How much frustration a ferromagnet on the frustrated bilayer triangular lattice survives, J = (−0.5, J₂, −1)

Spins 1/2 sit on the infinite frustrated bilayer triangular lattice. Its 2D cell has two sites (A1, A2), and A1(1,0) is A1 shifted by (1,0) cells. Each cell's 13 bonds form three symmetry classes:
class 1, J₁ = −0.5: A1–A1(1,0), A1–A1(0,1), A1–A1(1,−1), A2–A2(1,0), A2–A2(0,1), A2–A2(1,−1) (in a layer, making separate nets)
class 2, J₂ > 0: A1–A2 (rungs, making dimers)
class 3, J₃ = −1: A1–A2(1,0), A1–A2(−1,0), A1–A2(0,1), A1–A2(0,−1), A1–A2(1,−1), A1–A2(−1,1) (diagonals between the layers, making a connected net)
H = Σ J Sᵢ·Sⱼ counts each bond once, with ħ = 1. Bound J₂*, the largest J₂ at which the fully polarized state is a ground state.

Bounds are rounded outwards (lower ones down, upper ones up), and a tiny safety margin can shift even round values. Gaps and percentages come from the printed bounds.

Let p₁, p₂, p₃ average the singlet projector Π = 1/4 − S·S by class. A cell's energy exceeds the polarized state's by 3p₁ − J₂p₂ + 6p₃. Three spins obey aΠ₁₂ + bΠ₂₃ ≥ Π₁₃/(1/a + 1/b) for a, b > 0, like conductances in series. The path A1–A2(1,0)–A2 spans a class-2 bond. Sharing each ferromagnetic coupling among that path's symmetry copies gives 3 to its one class-1 bond and 6 to its one class-3 bond. So J₂* ≥ 1/(1/3 + 1/6) = 2.

To test a magnon, tilt the spins by small angles proportional to u = 1, −1 on A1, A2, changing sign with each step along the second axis. A bond's Π is then proportional to (Δu)², and by class Σ(Δu)² is 4 × 2² = 16, 4 and 2 × 2² = 8. So J₂* ≤ (0.5 × 16 + 8)/4 = 4.

Each of these optimized states lies below the polarized one for J₂ over its entry, by interval arithmetic.
state | J₂* ≤
one magnon, with Bloch phases (120°, −120°) per cell | 3.750
two magnons over 3000 nearby relative positions, with Bloch phases (−120°, 120°) per cell | 3.684
three magnons over 9000 nearby relative positions, with Bloch phases (0°, 0°) per cell | 3.493
four magnons over 12000 nearby relative positions, with Bloch phases (120°, −120°) per cell | 3.380
six unentangled spins, repeated by (1,1) (1,−2), with p₂ = 0.50 | 3.751
one 16-site and one 2-site cluster, repeated by (3,0) (0,3), with p₂ = 0.99 | 2.212
one 16-site and one 2-site cluster joined by four 4-site gates, repeated by (3,0) (0,3), with p₂ = 0.99 | 2.206

Spread the coefficients of 3p₁ − J₂p₂ + 6p₃ over a cluster to make an operator W, perhaps with added terms whose weights cancel over equivalent places. If W ≥ 0, then summing its symmetry copies shows that no state lies below the polarized one, so J₂* ≥ J₂. Here are six of 50 clusters tried with tuned weights, each the best trade-off of bound and simplicity in its size range, except V, picked as a weaker contrast:
I, A1 with four of its 13 neighbours: A1, A1(−1,0), A2, A1(0,−1), A1(−1,1)
II, a 6-site simplex with two of its 18 neighbours: A1, A2, A1(1,0), A1(0,1), A2(1,0), A2(0,1), A1(1,1), A1(1,−1)
III, a 5-site simplex with six of its 19 neighbours: A1, A2, A1(1,0), A2(1,0), A2(0,1), A1(0,1), A2(1,−1), A2(1,1), A2(−1,1), A2(0,2), A2(−1,2)
IV, a tetrahedron with eight of its 20 neighbours: A1, A2, A1(0,1), A2(1,0), A1(1,0), A2(0,1), A1(−1,1), A2(1,−1), A1(1,−1), A2(−1,1), A1(−1,0), A2(0,−1)
V, A1 with twelve of its 13 neighbours: A1, A1(1,0), A1(−1,0), A1(0,1), A1(0,−1), A1(1,−1), A1(−1,1), A2(1,0), A2(−1,0), A2(0,1), A2(0,−1), A2(1,−1), A2(−1,1)
VI, a class-2 bond with its twelve neighbours: A1, A2, A1(1,0), A1(−1,0), A1(0,1), A1(0,−1), A2(1,0), A2(−1,0), A2(0,1), A2(0,−1), A1(1,−1), A1(−1,1), A2(1,−1), A2(−1,1)
The table has the best J₂ at which a search by Newton's method certified each, to 0.001, with the number of free weights in brackets.
cluster | sites | equal weights | tuned weights | added pair terms | added four-site terms | gap relative to 2.206 | seconds
I | 5 | 1.384 | 2.102 (3) | none free | 2.113 (4) | 4.2% | 0.1
II | 8 | 2.120 | 2.132 (10) | none free | 2.141 (65) | 2.9% | 0.6
III | 11 | 1.923 | 2.148 (16) | 2.153 (23) | not run | 2.4% | 3
IV | 12 | 2.076 | 2.153 (20) | 2.153 (29) | not run | 2.4% | 7
V | 13 | 2.117 | 2.124 (3) | 2.124 (5) | not run | 3.7% | 2
VI | 14 | 2.130 | 2.153 (3) | none free | not run | 2.4% | 2

At J₂ = 2.15, number the sites of VI from 1 to 14 and share out these weights evenly:
Π, class 1, total 3: 2.4 over 1–3, 1–4, 1–5, 1–6, 1–11, 1–12, 2–7, 2–8, 2–9, 2–10, 2–13, 2–14; 0.6 over 3–5, 3–11, 4–6, 4–12, 5–12, 6–11, 7–9, 7–13, 8–10, 8–14, 9–14, 10–13
Π, class 2, total −2.15: −1.65 over 1–2; −0.5 over 3–7, 4–8, 5–9, 6–10, 11–13, 12–14
Π, class 3, total 6: 4.9 over 1–7, 1–8, 1–9, 1–10, 1–13, 1–14, 2–3, 2–4, 2–5, 2–6, 2–11, 2–12; 1.1 over 3–9, 3–13, 4–10, 4–14, 5–7, 5–14, 6–8, 6–13, 7–11, 8–12, 9–12, 10–11
Interval Cholesky factorization proves W ≥ 0.0033 outside the polarized multiplet, where it vanishes, so J₂* ≥ 2.15. The table's 2.153 comes from a separate certificate at that J₂, with the weights tuned to seven decimals.

The best lower bound is the table's entry for III with added pair terms, whose certificate isn't printed. So 2.153 ≤ J₂* ≤ 2.206. Cluster III closes 74% of the distance from 2 to 2.206. The softest single magnon found would put the threshold at 3.750, which the state of one 16-site and one 2-site cluster joined by four 4-site gates proves too high by at least 1.544.